Three quarks of masses 2, 15 and 15 with a Coulomb strength of 0.4

In the 3D continuum (ħ = 1), with no exchange symmetry imposed, H = p₁²/4 + p₂²/30 + p₃²/30 + Σ (rᵢⱼ − 0.4/rᵢⱼ). Bound the lowest energy E at zero total momentum.

Final and intermediate bounds are rounded outwards (lower ones down, upper ones up), with their coefficients rounded in the safe direction. Gaps come from the printed numbers.

1. Sharing the kinetic energy. Each of these momenta is conjugate to its pair's separation, and is squared using p₁ + p₂ + p₃ = 0:
k₁₂ = 5p₁/6 − p₂/6, k₁₂² = 5p₁²/6 + p₂²/6 − 5p₃²/36
k₁₃ = 5p₁/6 − p₃/6, k₁₃² = 5p₁²/6 − 5p₂²/36 + p₃²/6
k₂₃ = p₂/2 − p₃/2, k₂₃² = −p₁²/4 + p₂²/2 + p₃²/2
The kinetic energy is at least 96k₁₂²/605 + 96k₁₃²/605 + 7k₂₃²/121, term by term:
p₁²: (5/6)(96/605) + (5/6)(96/605) − (1/4)(7/121) = 1/4
p₂²: (1/6)(96/605) − (5/36)(96/605) + (1/2)(7/121) = 1/30
p₃²: −(5/36)(96/605) + (1/6)(96/605) + (1/2)(7/121) = 1/30

2. The pairs. H is at least the sum of three pair Hamiltonians, each its ak² plus its potential. If φu > 0 and Q = r(h − ε)(φu)/φ ≥ 0, then h ≥ ε, by Barta's inequality. The polynomial u is the series solution of Q = 0, cut off and rounded down.
As 96/605 ≥ 1/6.31, pairs 12 and 13 are each at least h/6.31, with h = −∇² − 2.524/r + 6.31r.
ε = 3.17, φ = exp(−3.6r): Q = −ru″ − (2 − 7.2r)u′ + (4.676 − 16.13r + 6.31r²)u.
Then u = 1 + 2.338r + 1.939r² gives Q ≥ 0.002088r + 5.5864r² − 16.524r³ + 12.235r⁴ ≥ 0, as 16.524² ≤ 4·5.5864·12.235.
As 7/121 ≥ 1/17.3, pair 23 is at least h/17.3, with h = −∇² − 6.92/r + 17.3r.
ε = −5.63, φ = exp(−6.1r): Q = −ru″ − (2 − 12.2r)u′ + (5.28 − 31.58r + 17.3r²)u.
Then u = 1 + 2.64r + 2.42r² gives Q ≥ 0.0472r + 5.754r² − 30.76r³ + 41.86r⁴ ≥ 0, as 30.76² ≤ 4·5.754·41.86.
So E ≥ 3.17/6.31 + 3.17/6.31 − 5.63/17.3 ≥ 0.679.

3. A Gaussian. Take ψ = exp(−(r₁₂² + r₁₃² + 5r₂₃²)/2), and read its coefficients as conductances, with Laplacian
L = [2, −1, −1; −1, 6, −5; −1, −5, 6].
With node 3 grounded, its inverse is [6, 1; 1, 2]/11.
The resistances Rᵢⱼ are 6 (12), 6 (13) and 2 (23), over 11. Each component of rᵢⱼ has the variance Rᵢⱼ/2, so ⟨r⟩ = 2√(R/π) and ⟨1/r⟩ = 2/√(πR), while ⟨pᵢ²⟩ = 3Lᵢᵢ/2. The kinetic energy is (3/4)(2/2 + 6/15 + 6/15) = 1.35, Σ⟨1/r⟩ = 2√(11/π)·(1/√6 + 1/√6 + 1/√2) ≥ 5.7019, and Σ⟨r⟩ = 2(√6 + √6 + √2)/√(11π) ≤ 2.1479.

4. The upper bound. Stretching that state by t gives ⟨H⟩ ≤ 1.35/t² + 2.1479t − 2.2807/t. At t = 0.76, E ≤ 0.969.

Result: 0.679 ≤ E ≤ 0.969. The gap is 12.4% of the trial state's kinetic energy, 1.35/0.76² ≈ 2.34. Exact pair levels, which guided each ε, would give 0.763, and a basis of Gaussians gives 0.808 (both uncertified).

Second case. With no exchange symmetry imposed, H = p₁²/4 + p₂²/30 + p₃²/30 + Σ (rᵢⱼ − 1/rᵢⱼ).

1. Sharing the kinetic energy.
k₁₂ = 0.9p₁ − p₂/10, k₁₂² = 0.9p₁² + p₂²/10 − 0.09p₃²
k₁₃ = 0.9p₁ − p₃/10, k₁₃² = 0.9p₁² − 0.09p₂² + p₃²/10
k₂₃ = p₂/2 − p₃/2, k₂₃² = −p₁²/4 + p₂²/2 + p₃²/2
The kinetic energy is at least 0.147k₁₂² + 0.147k₁₃² + 0.0637k₂₃², term by term:
p₁²: 0.9·0.147 + 0.9·0.147 − (1/4)·0.0637 ≤ 1/4
p₂²: 0.1·0.147 − 0.09·0.147 + (1/2)·0.0637 ≤ 1/30
p₃²: −0.09·0.147 + 0.1·0.147 + (1/2)·0.0637 ≤ 1/30

2. The pairs.
As 0.147 ≥ 1/6.81, pairs 12 and 13 are each at least h/6.81, with h = −∇² − 6.81/r + 6.81r.
ε = −9.02, φ = exp(−4.5r): Q = −ru″ − (2 − 9r)u′ + (2.19 − 11.23r + 6.81r²)u.
Then u = 1 + 1.095r gives Q ≥ 1.0230r − 5.4869r² + 7.4569r³ ≥ 0, as 5.4869² ≤ 4·1.0230·7.4569.
As 0.0637 ≥ 1/15.7, pair 23 is at least h/15.7, with h = −∇² − 15.7/r + 15.7r.
ε = −58.97, φ = exp(−9r): Q = −ru″ − (2 − 18r)u′ + (2.3 − 22.03r + 15.7r²)u.
Then u = 1 + 1.15r gives Q ≥ 1.315r − 9.635r² + 18.05r³ ≥ 0, as 9.635² ≤ 4·1.315·18.05.
So E ≥ −9.02/6.81 − 9.02/6.81 − 58.97/15.7 ≥ −6.406.

3. A Gaussian. Take ψ = exp(−(r₁₂² + r₁₃² + 8r₂₃²)/2), and read its coefficients as conductances, with Laplacian
L = [2, −1, −1; −1, 9, −8; −1, −8, 9].
With node 3 grounded, its inverse is [9, 1; 1, 2]/17.
The resistances Rᵢⱼ are 9 (12), 9 (13) and 2 (23), over 17. The kinetic energy is (3/4)(2/2 + 9/15 + 9/15) = 1.65, Σ⟨1/r⟩ = 2√(17/π)·(1/√9 + 1/√9 + 1/√2) ≥ 6.3913, and Σ⟨r⟩ = 2(√9 + √9 + √2)/√(17π) ≤ 2.0291.

4. The upper bound. Stretching that state by t gives ⟨H⟩ ≤ 1.65/t² + 2.0291t − 6.3913/t. At t = 0.48, E ≤ −5.179.

Result: −6.406 ≤ E ≤ −5.179. The gap is 17.1% of the trial state's kinetic energy, 1.65/0.48² ≈ 7.16. Exact pair levels would give −6.318, and a basis of Gaussians gives −6.110 (both uncertified).